Three electrons on a sphere around a monopole

Three electrons move on a continuous sphere of radius R = 2 bohr, pierced evenly by four flux quanta (all Landau levels, no Zeeman term). In units of R and ħ²/mR², and with kinetic momenta π, H = Σ½πᵢ² + ΣV over three pairs, with V = 2/r along the chord r. E is the lowest level with S = 3/2, L = 1.

Bounds are rounded outwards (lower ones down, upper ones up). Gaps come from the printed numbers.

Shells l = 2, 3, 4, 5, … have energies 1, 4, 8, 13, … This symmetry first occurs in the configuration (2)³, and has 1, 1, 2, 1, 3, 2, 2, … multiplets at kinetic energies 3, 6, 9, 10, 13, 16, 17, … So r ≤ 2 gives E ≥ 3 + 3 × 1 = 6.

In Legendre polynomials 1/r = ΣPₖ and r = 4/3 − (4/5)P₁ − (4/21)P₂ − (4/45)P₃ − (4/77)P₄ − … By exchange symmetry and angular momentum J, that state and the first of some other symmetries have these numbers of pairs.
pair | J | ⟨1/r⟩ = ⟨P₀⟩ + ⟨P₁⟩ + … | ⟨r⟩ | S = 3/2, L = 1 | S = 1/2, L = 1 | S = 3/2, L = 3 | S = 1/2, L = 3
(2)², antisymmetric | 1 | 1 − 5/9 + 1/7 + 0 − 1/189 = 110/189 | 520/297 | 8/5 | 7/10 | 3/5 | 6/5
(2)², antisymmetric | 3 | 1 + 0 − 8/49 − 5/196 − 1/1764 = 715/882 | 2210/1617 | 7/5 | 4/5 | 12/5 | 3/10
(2)², symmetric | 2 | 1 − 1/3 − 3/49 + 2/49 + 1/441 = 286/441 | 2600/1617 | 0 | 3/2 | 0 | 3/7
(2)², symmetric | 4 | 1 + 4/9 + 4/49 + 1/196 + 1/15876 ≈ 1.5312 | 0.96177 | 0 | 0 | 0 | 15/14
For S = 3/2, L = 1, first order is 3 + 2 × (0.9312 + 1.1349), so E ≤ 7.133. Bazley's V ≥ Π(ΠV⁻¹Π)⁻¹Π, with Π projecting on this configuration, puts 1/⟨r⟩ for ⟨1/r⟩, giving 3 + 2 × (0.9138 + 1.0243) ≈ 6.876, but the untouched levels start at 6, so only that much is proved.

Projecting V + c on all products under a kinetic cut leaves the others above cut − 3c. For example 1/(V + 13.6) ≈ 0.0648 − 0.00652P₁ − 0.00524P₂ − 0.00435P₃ − … Against Rayleigh–Ritz there, relative to the Coulomb shift 4.06:
cut | multiplets | c | lower | upper | gap | time
9 | 2 | 0.6 | 7.004 | 7.100 | 2.4% | 20 ms
13 | 5 | 1.9 | 7.047 | 7.071 | 0.59% | 20 ms
22 | 16 | 4.9 | 7.0580 | 7.0636 | 0.14% | 70 ms
33 | 34 | 8.6 | 7.0602 | 7.0624 | 0.054% | 0.22 s
48 | 70 | 13.6 | 7.06114 | 7.06197 | 0.020% | 2.1 s
At the last cut c = 0 would give 7.05954. Altogether 7.06114 ≤ E ≤ 7.06197. In the trial state's main configurations, the projected (and trial) state has weight 0.986 (0.986) in (2)³, 0.009 (0.009) in (2)²(3) and 0.004 (0.004) in (2)(3)², and its pairs average P₁ ≈ −0.322 (−0.322), P₂ ≈ −0.018 (−0.019) and P₃ ≈ 0.008 (0.008).

The same method encloses those other symmetries' lowest levels.
symmetry | first in | first order | lowest level | against E
S = 1/2, L = 1 | (2)³ | 3 + 2 × (0.4074 + 0.6485 + 0.9728) ≈ 7.057 | [7.0007, 7.0024] | 0.05874 to 0.06127 below
S = 3/2, L = 3 | (2)³ | 3 + 2 × (0.3492 + 1.9456) ≈ 7.590 | [7.4304, 7.4325] | 0.36843 to 0.37136 above
S = 1/2, L = 3 | (2)³ | 3 + 2 × (0.6984 + 0.2432 + 0.2779 + 1.6406) ≈ 8.720 | [7.950, 7.994] | 0.88803 to 0.93286 above